XY network of five spins with a mode that stretches two bonds

With Pauli matrices X, Y, Z, and no cut-off on the quanta, whose energy is the unit,
H = h + a†a + gV(a + a†), g = 0.4,
h = −0.25(X₁X₂ + Y₁Y₂ + X₁X₅ + Y₁Y₅ + X₂X₃ + Y₂Y₃ + X₂X₄ + Y₂Y₄ + X₂X₅ + Y₂Y₅ + X₃X₄ + Y₃Y₄ + X₃X₅ + Y₃Y₅ + X₄X₅ + Y₄Y₅),
V = X₁X₅ + Y₁Y₅ + X₂X₃ + Y₂Y₃.
Enclose the lowest energy E.

Bounds are rounded outwards (lower ones down, upper ones up). Gaps come from the printed numbers.

h has the lowest level −2.435. With |A|² = A†A, dropping |a + gV|² leaves h − 0.16V² ≥ −4.197, where
V² = 4 − 2(Z₁Z₅ + Z₂Z₃) + 2(X₁X₂X₃X₅ + X₁Y₂Y₃X₅ + Y₁X₂X₃Y₅ + Y₁Y₂Y₃Y₅).
The bound ignores the commutators
C = [h, V] = −0.5i(X₁Z₂Y₃ − Y₁Z₂X₃ − X₁Y₂Z₅ + Y₁X₂Z₅ + Z₁X₂Y₅ − Z₁Y₂X₅ − X₁Y₃Z₅ + Y₁X₃Z₅ − X₁Y₄Z₅ + Y₁X₄Z₅ − X₂Z₃Y₄ + Y₂Z₃X₄ − Z₂X₃Y₄ + Z₂Y₃X₄ − X₂Z₃Y₅ + Y₂Z₃X₅ − Z₂X₃Y₅ + Z₂Y₃X₅),
D = [V, C] = 2(X₁X₂ + Y₁Y₂ + X₂X₅ + Y₂Y₅ + X₃X₅ + Y₃Y₅) + X₂X₄ + Y₂Y₄ + X₃X₄ + Y₃Y₄ + X₄X₅ + Y₄Y₅ − 2(X₁X₂Z₃Z₅ + X₁Z₂X₃Z₅ + Y₁Y₂Z₃Z₅ + Y₁Z₂Y₃Z₅ + Z₁Z₂X₃X₅ + Z₁Z₂Y₃Y₅),
C†C = 4.5 − 0.5(Z₁Z₂ − X₁X₄ − Y₁Y₄ + Z₁Z₄ − X₂X₄ − Y₂Y₄ + Z₂Z₄ − X₃X₄ − Y₃Y₄ + Z₃Z₄ + Z₃Z₅) − 2(Z₁Z₃ + Z₂Z₅) + X₁X₅ + Y₁Y₅ + X₄X₅ + Y₄Y₅ + 1.5(X₂X₃ + Y₂Y₃) + 0.5(X₁X₂X₃X₄ + X₁Y₂X₃Y₄ + Y₁X₂Y₃X₄ + Y₁Y₂Y₃Y₄ + X₁X₂Y₃Y₅ + X₁X₂Z₃Z₅ + X₁Z₂X₃Z₅ + Y₁Y₂X₃X₅ + Y₁Y₂Z₃Z₅ + Y₁Z₂Y₃Z₅ + X₁X₂X₄X₅ + X₁Y₂X₄Y₅ − X₁Z₂X₄Z₅ + Y₁X₂Y₄X₅ + Y₁Y₂Y₄Y₅ − Y₁Z₂Y₄Z₅ − X₁Z₃X₄Z₅ − Y₁Z₃Y₄Z₅ − Z₁Z₃X₄X₅ − Z₁Z₃Y₄Y₅ + X₂Y₃X₄Y₅ + X₂Y₃Y₄X₅ + Y₂X₃X₄Y₅ + Y₂X₃Y₄X₅ − Z₂X₃X₄Z₅ − Z₂Y₃Y₄Z₅) + 2.5(X₁X₂X₃X₅ + Y₁Y₂Y₃Y₅) + 2(X₁Y₂X₃Y₅ + Y₁X₂Y₃X₅ + Z₁Z₂Z₃Z₅) − X₁Z₂Z₃X₅ − Y₁Z₂Z₃Y₅ − Z₁X₂X₃Z₅ − Z₁Y₂Y₃Z₅ + X₂X₃X₄X₅ + Y₂Y₃Y₄Y₅.

Eigenstates have ⟨[H, Va]⟩ = ⟨(C − V)a − gV²⟩ = 0. Adding cg times this and its adjoint turns the square into |a + g(1 − c)V − gcC|², and leaves h − g²[(1 + c²)V² − c(1 − c)D + c²C†C]. Its lowest level, a lower bound on E for any c, is at least −4.152 at c = 0.03, −4.131 at 0.05, −4.107 at 0.1, −4.124 at 0.15 and −4.180 at 0.2 (near the best of eleven values tried, 7 ms in all). For c = 0.1 the operator is
h − 0.1616V² + 0.0144D − 0.0016C†C.

The adiabatic bound works with the coordinate q = (a + a†)/2 instead. The zero-point energy of an oscillator of frequency κ gives a†a ≥ (1 − κ²)q² − (1 − κ)/2, and what is left can be minimized at each q. The lowest level of h + 0.8qV is concave in q, so it lies above its chords, and its slope is at most 3.2 in size. At q = −2, −1.75, …, 2 it is at least −7.763, −7.009, −6.267, −5.542, −4.839, −4.166, −3.535, −2.955, −2.435, −1.986, −1.632, −1.733, −2.385, −3.131, −3.902, −4.683, −5.471. With κ = 0.1 the worst piece is −1.917 + 2.9q + 0.99q² − 0.45, at q ≈ −1.465, so E ≥ −4.491. A finer and wider grid gives −4.490 at κ = 0.1, and a coherent state at q = −1.4375 gives E ≤ −4.017.

Ritz gives −3.144 with 1 quantum, −3.543 with 2, −3.914 with 4 and −4.0452 with 8. From below, E ≥ x if every 32×32 pivot Fₙ = h + n − x − (n + 1)g²VFₙ₊₁⁻¹V is positive, where a completed square shows Fₙ ≥ n/2 for large n. With that and Ritz at 25 quanta, E is in [−4.0478768, −4.0478767] (40 ms). Relative to the shift from h's level (≈ 1.61) the gaps are 9.3% (square), 3.7% (commutator) and 27% (adiabatic).

uncertified means | h | V² | D | C†C
lowest level at c = 0 | −2.08 | 13.25 | 10.79 | 21.25
at c = 0.1 | −2.00 | 13.69 | 9.34 | 21.41
Ritz state, with ⟨a†a⟩ ≈ 2.1 | −1.91 | 13.98 | 8.28 | 21.54

As g varies, with the lower bounds on the left:
g | square | commutator (c) | adiabatic (κ) | E | coherent state
0.1 | −2.519 | −2.509 (0.15) | −2.707 (0.75) | [−2.502, −2.501] | −2.495
0.2 | −2.795 | −2.755 (0.15) | −3.064 (0.45) | [−2.730, −2.729] | −2.706
0.3 | −3.326 | −3.253 (0.15) | −3.606 (0.25) | [−3.203, −3.202] | −3.165
0.4 | −4.197 | −4.107 (0.1) | −4.490 (0.1) | [−4.048, −4.047] | −4.017
0.6 | −7.087 | −7.020 (0.05) | −7.458 (0.05) | [−6.978, −6.977] | −6.966
0.8 | −11.430 | −11.386 (0.03) | −11.858 (0) | [−11.360, −11.359] | −11.353